A contact force in a quadratic-plus-quartic potential

(a) A particle on the line has H = −d²/dx² − (1/2)δ(x) + V with V = x⁴ + x²/4 (ħ²/2m = 1). Enclose its lowest energy E₀.
(b) As in (a), with V = x⁴ + x²/2.
(c) As in (a), with V = x⁴ + 4x².

Bounds are rounded outwards (lower ones down, upper ones up). Gaps and percentages come from the rounded numbers as printed.

(a) The ground state is even, so work on x > 0. The energy is ∫(ψ′² + Vψ²) − (1/4)ψ(0)². Completing the square with any W gives ∫((ψ′ + Wψ)² + Uψ²), with U = V + W′ − W², plus a boundary term. The boundary term is (W(0) − 1/4)ψ(0)², so W(0) = 1/4 gives E₀ ≥ inf U.

For W = 1/4, U = x⁴ + x²/4 − 1/16, and
  U + 1/16 = x⁴ + x²/4 ≥ 0
so E₀ ≥ −1/16 > −0.063.

With W = 1/4 + ax, inf U is largest near a = 0.849. For W = 1/4 + x, U = x⁴ + x²/4 + 1 − (x² + x/2 + 1/16), and
  U − 7/16 = x⁴ − 3x²/4 − x/2 + 1/2 = (x² − 1/2)² + (1/4)(x − 1)² ≥ 0
so E₀ ≥ 7/16 > 0.437.

With W = 1/4 + ax + bx², inf U is largest near a = 0.779 and b = 0.432. For W = 1/4 + 31x/40 + 9x²/20, U = x⁴ + x²/4 + 9x/10 + 31/40 − (81x⁴/400 + 279x³/400 + 1321x²/1600 + 31x/80 + 1/16), and
  U − 57/80 = x(x − 5/6)²(319x/400 + 229/600) + (1/4)x(x − 74/75)² + 2201x/540000 ≥ 0
so E₀ ≥ 57/80 > 0.712.

Upper bound. In this form of the energy a trial state needs no condition at 0. Take ψ = (1 + 2x)φ with φ = e^(−2x), so that ψ′/φ = −4x. Averaging over the normalized φ², ⟨xⁿ⁺¹⟩/⟨xⁿ⟩ = (n + 1)/4, so ⟨x⟩ = 1/4, ⟨x²⟩ = 1/8, ⟨x³⟩ = 3/32, ⟨x⁴⟩ = 3/32, ⟨x⁵⟩ = 15/128 and ⟨x⁶⟩ = 45/256. Then
  norm = ⟨4x² + 4x + 1⟩ = 1/2 + 1 + 1 = 5/2
  kinetic = ⟨16x²⟩ = 2
  potential = ⟨4x⁶ + 4x⁵ + 2x⁴ + x³ + x²/4⟩ = 45/64 + 15/32 + 3/16 + 3/32 + 1/32 = 95/64
Also ψ(0)²/∫φ² = 4, so E₀ ≤ (2 + 95/64 − 1)/(5/2) = 159/160 < 0.994.

So 0.712 ≤ E₀ ≤ 0.994, a gap of 33% of the height above the sum of min V and the bare contact level (0.860). Numerically (uncertified) E₀ ≈ 0.7974. On the same scale the lower bounds −0.063, 0.437 and 0.712 miss it by 100%, 42% and 9.9%, and the upper by 23%.

(b) The boundary term is (W(0) − 1/4)ψ(0)², so W(0) = 1/4 gives E₀ ≥ inf U.

For W = 1/4, U = x⁴ + x²/2 − 1/16, and
  U + 1/16 = x⁴ + x²/2 ≥ 0
so E₀ ≥ −1/16 > −0.063.

With W = 1/4 + ax, inf U is largest near a = 0.930. For W = 1/4 + x, U = x⁴ + x²/2 + 1 − (x² + x/2 + 1/16), and
  U − 9/16 = x⁴ − x²/2 − x/2 + 3/8 = (x − 2/3)²(x² + 4x/3 + 5/6) + x/54 + 1/216 ≥ 0
so E₀ ≥ 9/16 > 0.562.

With W = 1/4 + ax + bx², inf U is largest near a = 0.864 and b = 0.419. For W = 1/4 + 13x/15 + 2x²/5, U = x⁴ + x²/2 + 4x/5 + 13/15 − (4x⁴/25 + 52x³/75 + 214x²/225 + 13x/30 + 1/16), and
  U − 79/100 = x(x − 4/5)²(21x/25 + 244/375) + (589/11250)(x − 1/2)² + 73x/28125 + 97/90000 ≥ 0
so E₀ ≥ 79/100 = 0.79.

Upper bound. Take ψ = (1 + 3x)φ with φ = e^(−5x/2), so that ψ′/φ = 1/2 − 15x/2. Averaging over the normalized φ², ⟨xⁿ⁺¹⟩/⟨xⁿ⟩ = (n + 1)/5, so ⟨x⟩ = 1/5, ⟨x²⟩ = 2/25, ⟨x³⟩ = 6/125, ⟨x⁴⟩ = 24/625, ⟨x⁵⟩ = 24/625 and ⟨x⁶⟩ = 144/3125. Then
  norm = ⟨9x² + 6x + 1⟩ = 18/25 + 6/5 + 1 = 73/25
  kinetic = ⟨225x²/4 − 15x/2 + 1/4⟩ = 9/2 − 3/2 + 1/4 = 13/4
  potential = ⟨9x⁶ + 6x⁵ + 11x⁴/2 + 3x³ + x²/2⟩ = 1296/3125 + 144/625 + 132/625 + 18/125 + 1/25 = 3251/3125
Also ψ(0)²/∫φ² = 5, so E₀ ≤ (13/4 + 3251/3125 − 5/4)/(73/25) = 9501/9125 < 1.042.

So 0.790 ≤ E₀ ≤ 1.042, a gap of 27% of the height above the sum of min V and the bare contact level (0.936). Numerically (uncertified) E₀ ≈ 0.8731. On the same scale the lower bounds −0.063, 0.562 and 0.790 miss it by 100%, 33% and 8.9%, and the upper by 18%.

(c) The boundary term is (W(0) − 1/4)ψ(0)², so W(0) = 1/4 gives E₀ ≥ inf U.

For W = 1/4, U = x⁴ + 4x² − 1/16, and
  U + 1/16 = x⁴ + 4x² ≥ 0
so E₀ ≥ −1/16 > −0.07.

With W = 1/4 + ax, inf U is largest near a = 1.85. For W = 1/4 + 7x/4, U = x⁴ + 4x² + 7/4 − (49x²/16 + 7x/8 + 1/16), and
  U − 3/2 = x⁴ + 15x²/16 − 7x/8 + 3/16 = (x − 2/5)²(x² + 4x/5 + 109/100) + (131/400)(x − 1/5)² ≥ 0
so E₀ ≥ 3/2 = 1.5.

Upper bound. Take ψ = (1 + 5x/2)φ with φ = e^(−5x/2), so that ψ′/φ = −25x/4. Averaging over the normalized φ², ⟨xⁿ⁺¹⟩/⟨xⁿ⟩ = (n + 1)/5, so ⟨x⟩ = 1/5, ⟨x²⟩ = 2/25, ⟨x³⟩ = 6/125, ⟨x⁴⟩ = 24/625, ⟨x⁵⟩ = 24/625 and ⟨x⁶⟩ = 144/3125. Then
  norm = ⟨25x²/4 + 5x + 1⟩ = 1/2 + 1 + 1 = 5/2
  kinetic = ⟨625x²/16⟩ = 25/8
  potential = ⟨25x⁶/4 + 5x⁵ + 26x⁴ + 20x³ + 4x²⟩ = 36/125 + 24/125 + 624/625 + 24/25 + 8/25 = 1724/625
Also ψ(0)²/∫φ² = 5, so E₀ ≤ (25/8 + 1724/625 − 5/4)/(5/2) = 23167/12500 < 1.86.

So 1.50 ≤ E₀ ≤ 1.86, a gap of 20% of the height above the sum of min V and the bare contact level (1.77). Numerically (uncertified) E₀ ≈ 1.709. On the same scale the lower bounds −0.07 and 1.50 miss it by 101% and 12%, and the upper by 8.5%.